Lower bounds from smaller clusters, for charges (−1, −2, −2, +5) of masses (2, 2, 2, 1)

Four point charges move in continuous three-dimensional space, with H = Σ pᵢ²/2mᵢ + Σᵢ<ⱼ qᵢqⱼ/rᵢⱼ and ħ = 1. Particles 1 to 4 have charges −1, −2, −2, +5 and masses 2, 2, 2, 1. E is the bottom of the spectrum, at zero total momentum, with identical particles symmetric in space. Labels such as 14 name groups of particles. Bound E by splitting H.

Bounds are rounded outwards (lower ones down, upper ones up). Gaps, and percentages of them, come from the printed numbers.

If H is split into pieces, E is at least the sum of their ground energies. An attraction −g/r with kinetic energy νk²/2, where the momentum k is conjugate to the separation, has the ground energy −g²/(2ν). An isolated pair has ν = 1/mᵢ + 1/mⱼ:
attracting pairs | g | ν | energy alone
14 | 5 | 1.5 | −25/3
24, 34 | 10 | 1.5 | −100/3

Drop the repulsions (12, 13, 23) and divide each particle's kinetic energy equally among its attractions. Rounded down, the pairs get ν₁₄ = ν₂₄ = ν₃₄ = 5/6, so E ≥ −½[25/(5/6) + 2 × 100/(5/6)] = −135.00. Better, particle 4 gives 0.5 to 24 and 0.5 to 34. Then ν₁₄ = 0.5; ν₂₄ = ν₃₄ = 1, and E ≥ −½[25/0.5 + 2 × 100/1] = −125.00.

At zero total momentum p₁ can be eliminated, and any combination Σcₙpₙ with cⱼ − cᵢ = 1 (and c₁ = 0) is conjugate to the separation of i and j. A semidefinite program picks
k₁₄ = 0.798p₂ + 0.798p₃ + p₄, ν₁₄ = 0.963
k₂₄ = −0.543p₂ + 0.082p₃ + 0.457p₄, ν₂₄ = 1.28
k₃₄ = 0.082p₂ − 0.543p₃ + 0.457p₄, ν₃₄ = 1.28
To three decimals, Σνk² is 0.999p₂² + 0.999p₃² + 1.498p₄² + 0.999p₂·p₃ + 0.998p₂·p₄ + 0.998p₃·p₄, and twice the kinetic energy is p₂² + p₃² + 1.5p₄² + p₂·p₃ + p₂·p₄ + p₃·p₄. Unrounded, the latter minus the former is positive semidefinite. So E ≥ −½[25/0.963 + 2 × 100/1.28] ≥ −91.11.

A triple can also keep part of a repulsion. Each takes a positive part of the kinetic form, which fixes its three ν (rounded here, with their shares of the isolated values; the rest of each is spent in triples that lack that pair). Its energy is at least inf (hφ)/φ for its Hamiltonian h and any φ > 0 (Barta). Here log φ is a polynomial of 255 terms in compactified distances, and Bernstein expansions verify the infimum. With optimized shares:
124 (and likewise 134): potential −2.5/r₁₄ − 2/r₂₄ + 2/r₁₂, with ν₁₄ = 0.5667 (38%), ν₂₄ = 0.3018 (20%), ν₁₂ = 0.2638 (26%). Its pair 24 alone would have −6.627, and the triple is above −7.298.
234: potential −8/r₂₄ − 8/r₃₄ + 4/r₂₃, with ν₂₄ = 1.179 (79%), ν₃₄ = 1.179 (79%), ν₂₃ = 0.660 (66%). Its pair 24 alone would have −27.14, and the triple is above −41.737.
So E ≥ −2 × 7.298 − 41.737 ≥ −56.34.

From above, 200 correlated Gaussians give E ≤ −55.32, in ball arithmetic. Relative to that energy:
pieces | E ≥ | gap | seconds
pairs, equal shares | −135.00 | 144% | –
pairs, tuned shares | −125.00 | 126% | –
pairs, mixed momenta | −91.11 | 65% | 0.02
triples | −56.34 | 1.8% | 25
Thus −56.34 ≤ E ≤ −55.32, from the row for triples. Triples close 97% of the gap that pairs leave.

The rest is uncertified. The triples' own trial energies add up to −56.06, so up to about 27% of their gap comes from bounding them, and the rest from the splitting. With the repulsions dropped, the best triples would give about −89.3. In the Gaussian state the repulsion is 6.68 (12, 13) and 16.8 (23), or 66% of the pairs' gap of 35.79. Each triple's mean in that state exceeds its bound. The last column is the loss, relative to |E|, of the best splitting without that triple and its copies.
triple | mean | excess, over all copies | loss without it
124 (×2) | −6.965 | 0.666 | 23%
234 | −41.399 | 0.338 | 38%

The relaxations' optimal ⟨1/r⟩, beside the Gaussian state's:
pairs | coupling | pairs' optimum | triples' optimum | Gaussians
12, 13 | +2 | dropped | 1.9 | 1.67
14 | −5 | 5.19 | 2.4 | 1.82
23 | +4 | dropped | 4.1 | 4.19
24, 34 | −10 | 7.81 | 6.2 | 6.25